Bounds from concavity in the spinless t–V model on a chain with triangles, four-rings and four sites per cell at n = 1/2

Spinless fermions move on an infinite one-dimensional lattice with sites A, B, C and D in each cell. Each cell's bonds, with the far end's cell offset in brackets, are of five types:
  α: A–C, B–D
  β: A–D, B–C
  γ: C–D
  δ: B–A(1)
  ζ: D–C(1)
Coordination numbers are 3 for A and B, and 4 for C and D.

  H = Σ_bonds [−t T_ij + V q_i q_j],

with T_ij = c†_i c_j + h.c. and q_i = n_i − ½. Here t = 1 and V = 1.5. There are n = 1/2 fermions per site, or 2 per cell, and e is the ground-state energy per site. What do energy bounds at other values of V prove about w = ⟨∂H/∂V⟩ per site, in any ground state at V = 1.5?

Bounds on e and w are rounded outwards (lower ones down, upper ones up). Gaps come from the printed numbers.

Here w = 0.5⟨q_i q_j on α bonds⟩ + 0.5⟨q_i q_j on β bonds⟩ + 0.25⟨q_i q_j on γ bonds⟩ + 0.25⟨q_i q_j on δ bonds⟩ + 0.25⟨q_i q_j on ζ bonds⟩, averaged over equivalent terms. The ground state at V = 1.5 is a trial state at any other V, so e(V) ≤ e(1.5) + (V − 1.5)w. A lower bound at a larger V therefore limits w from below, and one at a smaller V from above.

Lower bounds come from Anderson's argument. In a symmetry-averaged state equivalent terms have equal means, so one cell of H − μ Σ q_i has the same mean as any cluster operator h with the same total coefficient for each type of term. That mean is at least the lowest level of h over all particle numbers. The equivalent sites are A ~ B and C ~ D. The coefficients are optimized on the sites A0 B0 C0 D0 A1 C1, and then on A0 B0 C0 D0 A1 B1 C1 D1 A2 B2 C2 D2 A3, in 4 s a point. Sites are named by position, so B1 is site B of cell 1. Upper bounds are from matrix-product states of bond dimension up to 56. The gap between the two is given relative to the energy that the upper bound gains over uncorrelated sites, filled at random. These have energy 0.

At V = 1.5, with sites numbered from 1 as listed, the coefficients on six sites, at μ = 0.17, round to
  h = −0.33 T_13 − 1.29 T_24 − 0.38 T_56 − 0.94 T_14 − 1.06 T_23 − T_34 − T_25 − T_46 + 0.48 q_1 q_3 + 3.2 q_2 q_4 − 0.68 q_5 q_6 + 1.69 q_1 q_4 + 1.31 q_2 q_3 + 1.5 q_3 q_4 + 1.5 q_2 q_5 + 1.5 q_4 q_6 − 0.51 q_1 + 0.01 q_2 + 0.16 q_5 − 0.15 q_3 − 0.62 q_4 + 0.43 q_6.
With 0, 1, 2, … fermions the lowest levels are about 2.96, −3.14, −4.288, −4.294, −4.19, −2.57, 2.28. The proved minimum gives e ≥ −4.2941/4 ≥ −1.0736.

At V = 3, the coefficients on six sites, at μ = 0.24, round to
  h = −0.29 T_13 − 1.24 T_24 − 0.47 T_56 − 0.93 T_14 − 1.07 T_23 − T_34 − T_25 − T_46 + 0.55 q_1 q_3 + 6.91 q_2 q_4 − 1.46 q_5 q_6 + 3.15 q_1 q_4 + 2.85 q_2 q_3 + 3 q_3 q_4 + 3 q_2 q_5 + 3 q_4 q_6 − 0.6 q_1 − 0.11 q_2 + 0.23 q_5 − 0.23 q_3 − 0.63 q_4 + 0.38 q_6.
The levels are about 5.73, −4.01, −5.400, −5.407, −5.369, −3.67, 4.77. The proved minimum gives e ≥ −5.4070/4 ≥ −1.3518.

The table's other lower bounds, including all those on 13 sites, come from separate certificates that are not shown. Unless stated otherwise, what follows uses the better lower bound in each row.
V | lower bound, 6 sites | lower bound, 13 sites | upper bound | gap
0 | −0.8641 | −0.7860 | – | –
0.375 | −0.9108 | −0.8238 | – | –
0.75 | −0.9611 | −0.8663 | −0.8438 | 2.7%
1.125 | −1.0152 | −0.9134 | – | –
1.5 | −1.0736 | −0.9656 | −0.9398 | 2.7%
2.25 | −1.2036 | −1.0895 | – | –
3 | −1.3518 | −1.2444 | −1.2331 | 0.92%
4.5 | −1.6975 | −1.6218 | – | –
6 | −2.0909 | −2.0411 | – | –

The chords from V = 1.5 are:
  to 0: w ≤ (−0.9398 + 0.7860)/1.5 ≤ −0.102
  to 0.375: w ≤ (−0.9398 + 0.8238)/1.125 ≤ −0.103
  to 0.75: w ≤ (−0.9398 + 0.8663)/0.75 ≤ −0.098
  to 1.125: w ≤ (−0.9398 + 0.9134)/0.375 ≤ −0.070
  to 2.25: w ≥ (−1.0895 + 0.9398)/0.75 ≥ −0.200
  to 3: w ≥ (−1.2444 + 0.9398)/1.5 ≥ −0.204
  to 4.5: w ≥ (−1.6218 + 0.9398)/3 ≥ −0.228
  to 6: w ≥ (−2.0411 + 0.9398)/4.5 ≥ −0.245
So −0.200 ≤ w ≤ −0.103, from V = 2.25 and 0.375. The trial state has −0.146 (uncertified). With six sites the range is −0.253 to −0.050. The short chord to 1.125 is not the best, and over so small a step the gap 0.0258 amounts to 0.069 in w.

At V = 0.75 the best chords go to 1.5 and 0: w ≥ (−0.9656 + 0.8438)/0.75 ≥ −0.163 and w ≤ (−0.8438 + 0.7860)/0.75 ≤ −0.077, against −0.113 in the trial state.
At V = 3 the best chords go to 4.5 and 2.25: w ≥ (−1.6218 + 1.2331)/1.5 ≥ −0.260 and w ≤ (−1.2331 + 1.0895)/0.75 ≤ −0.191, against −0.237 in the trial state.
Thus w falls by at least 0.028 from V = 0.75 to 3. Concavity also fills in the table: e(1.875) is at least the average of −0.9656 and −1.0895, so at least −1.0276, and at most −0.9398 + 0.375 × (−0.103) ≤ −0.9784.